The saturation field of the extended Hubbard model on the Cairo pentagonal lattice

Spin-½ electrons move on an infinite two-dimensional lattice with sites A, B, C, D, E and F in each cell. Each cell's bonds, with the far end's cell offset in brackets, are of two types:
  α: A–C, A–E, B–D, B–E, B–F(1,0), D–A(1,0), B–C(0,1), F–A(0,1)
  β: C–D, E–F
Coordination numbers are 4 for A and B, and 3 for C, D, E and F.

  H = Σ_bonds [−t T_ij + V n_i n_j] + Σ_sites U d_i,

with T_ij = Σ_σ (c†_iσ c_jσ + h.c.), n_i = n_i↑ + n_i↓ and d_i = n_i↑ n_i↓. Here t = 1, V = 0.5 and U = 2. There is n = 1 electron per site. A field adds −ω times the total Sᶻ. What is the least ω = ω_c at which the state with all spins up is a ground state?

Bounds are rounded outwards (lower ones down, upper ones up), and Lanczos's values of Δ up; a tiny safety margin can shift even round values. Percentages come from the printed bounds.

A lower bound on ω_c. The polarized state cannot hop, and is an eigenstate of H with energy 5/6 per site. If one flipped spin changes H by Δ, a dilute gas of them wins for ω < −Δ. Apply 2 S⁻_A + 2 S⁻_B − S⁻_C − S⁻_D − S⁻_E − S⁻_F, summed over the cells R with phase exp(ik·R) at k = (0, 0). Lanczos's recursion from this state has the diagonal elements 0, 1.5, 147/74, ≈1.9969, ≈1.9226 and squared couplings 12, 9.25, 12441/1369, ≈8.4297. Numbers marked ≈ are rounded from exact fractions, which the later steps use. Two vectors give Δ = 0.75 − √(0.5625 + 12) ≤ −2.7943, and further ones −3.5504, −3.8203 and −3.9302.
A larger basis has every configuration, up to translation, that H reaches in a few steps from a flip within one site. With 146 of them, the lowest Δ is about −3.893 at k = (0, 0), −3.876 at (0, π/2), −3.762 at (0, π), −3.887 at (π/3, π/3), −3.875 at (2π/3, 2π/3), −3.820 at (π, π/2) and −3.869 at (π, π). At k = (0, 0) the proved bounds are:
steps | configurations | ω_c is at least
1 | 26 | 2.8173
2 | 74 | 3.6666
3 | 146 | 3.8930
4 | 238 | 3.9797
6 | 506 | 4.0291
8 | 862 | 4.0369
The flip can also fall apart. A hole at k = (π, π) changes H by at most −4.2655, and a distant down electron at k = (0, 0) by at most 0.3239, so ω_c ≥ 3.9416, which is no better.

An upper bound. Spread the terms of one cell of H − ωSᶻ − μ Σ n_i over equivalent places in a cluster operator h, or in several (I, II, …). The whole is then a positive sum of symmetric copies of these, so if all spins up is lowest in each, it is an exact ground state. The table has the least ω for which this was proved, with each type of term's total shared equally and with the shares optimized. In equal sharing, each of several clusters counts once for every symmetric copy that it has per cell. The equivalent sites are A ~ B and C ~ D ~ E ~ F. Sites are named by position, so B10 is site B of cell (1,0).
row | sites | bonds | equal weights | optimized | excess over 4.0369 | seconds
(a) | C00 D00; A00 C00 | 1β; 1α | 6.791 | 6.569 | 63% | 0.1
(b) | A00 C00 D00 | 1α 1β | 8.204 | 6.061 | 50% | 0.1
(c) | A00 C00 D00 E00 | 2α 1β | 6.576 | 5.810 | 44% | 0.1
(d) | A00 B00 E00 F00 | 2α 1β | 7.626 | 5.701 | 41% | 0.1
(e) | A00 B00 C00 D00 E00 | 4α 1β | 5.166 | 5.021 | 24% | 0.2
(f) | A00 B00 C00 D00 A10 | 3α 1β | 6.092 | 5.567 | 38% | 0.3
(g) | A00 B00 C00 D00 E00 F00 | 4α 2β | 6.319 | 4.928 | 22% | 0.9
(h) | B00 A01 B01 C01 D01 A11 | 4α 1β | 5.465 | 5.465 | 35% | 0.5
(i) | A00 B00 C00 D00 E00 F00 C01 | 5α 2β | 6.229 | 4.864 | 20% | 5
(j) | A00 B00 D00 E00 F00 C01 F10 | 5α 1β | 7.481 | 5.388 | 33% | 3

Row (a), with sites numbered from 1 as listed, has bonds β 12 in I and α 12 in II. At ω = 6.57 and μ = 2.194, take
  h on I = −2 T_12 + 0.55(d_1 + d_2)/2 + n_1 n_2 − 2.663(n_1 + n_2)/2 − 8.76(Sᶻ_1 + Sᶻ_2)/2.
  h on II = −8 T_12 + 4 d_1 + 7.45 d_2 + 4 n_1 n_2 − 4.388 n_1 − 6.113 n_2 − 13.14 Sᶻ_1 − 17.52 Sᶻ_2.
All spins up has −6.043 and −21.831. With Sᶻ lower by ½, 1, 3/2, … the lowest levels exceed that by about 0.13, 0.001, 4.51, 8.76 on I; 0.68, 0.004, 16.24, 30.66 on II. So ω_c ≤ 6.57. The table's 6.569 has a separate certificate, not shown, with less rounded coefficients.

Row (b) has bonds α 12, β 23. At ω = 6.07 and μ = 2.703, take
  h = −8 T_12 − 2 T_23 + 4 d_1 + 10.143 d_2 − 2.143 d_3 + 4 n_1 n_2 + n_2 n_3 − 5.406 n_1 − 10.901 n_2 + 0.089 n_3 − 12.14 Sᶻ_1 − 21.066 Sᶻ_2 − 3.214 Sᶻ_3.
All spins up has −29.428. The levels exceed that by about 0.009, 0.02, 1.22, 4.18, 23.19, 36.42. So ω_c ≤ 6.07. The table's 6.061 has a separate certificate.

Row (e) has bonds α 13 15 24 25, β 34. At ω = 5.03 and μ = 2.43, take
  h = −4.002(T_13 + T_24)/2 − 3.998(T_15 + T_25)/2 − 2 T_34 + 4(d_1 + d_2)/2 + 3.873(d_3 + d_4)/2 + 4.127 d_5 + 0.974(n_1 n_3 + n_2 n_4)/2 + 3.026(n_1 n_5 + n_2 n_5)/2 + n_3 n_4 − 4.86(n_1 + n_2)/2 − 4.551(n_3 + n_4)/2 − 5.169 n_5 − 10.06(Sᶻ_1 + Sᶻ_2)/2 − 12.965(Sᶻ_3 + Sᶻ_4)/2 − 7.155 Sᶻ_5.
All spins up has −24.67. The levels exceed that by about 0.43, 0.01, 0.02, 1.69, 4.37, 7.35, 12.26, 18.05, 24.58, 30.18. So ω_c ≤ 5.03. The table's 5.021 has a separate certificate.

Row (g) has bonds α 13 15 24 25, β 34 56. At ω = 4.93 and μ = 2.629, take
  h = −3.865(T_13 + T_24)/2 − 4.135(T_15 + T_25)/2 − 1.69 T_34 − 0.31 T_56 + 4(d_1 + d_2)/2 + 2.07(d_3 + d_4)/2 + 5.763 d_5 + 0.167 d_6 − 0.101(n_1 n_3 + n_2 n_4)/2 + 4.101(n_1 n_5 + n_2 n_5)/2 − 0.652 n_3 n_4 + 1.652 n_5 n_6 − 5.258(n_1 + n_2)/2 + 0.507(n_3 + n_4)/2 − 9.111 n_5 − 1.912 n_6 − 9.86(Sᶻ_1 + Sᶻ_2)/2 − 11.254(Sᶻ_3 + Sᶻ_4)/2 − 8.081 Sᶻ_5 − 0.385 Sᶻ_6.
All spins up has −25.564. The levels exceed that by about 0.02, 0.002, 0.003, 0.08, 0.45, 2.00, 4.36, 7.63, 11.97, 17.33, 24.02, 29.58. So ω_c ≤ 4.93. The table's 4.928 has a separate certificate.

Row (i) is best, and equal weights reach only 5.166. Result: 4.0369 ≤ ω_c ≤ 4.864. So no larger complex can lie more than 0.8271 per flip below the best of the trial states. The upper bound comes from row (i), by a separate certificate that is not shown.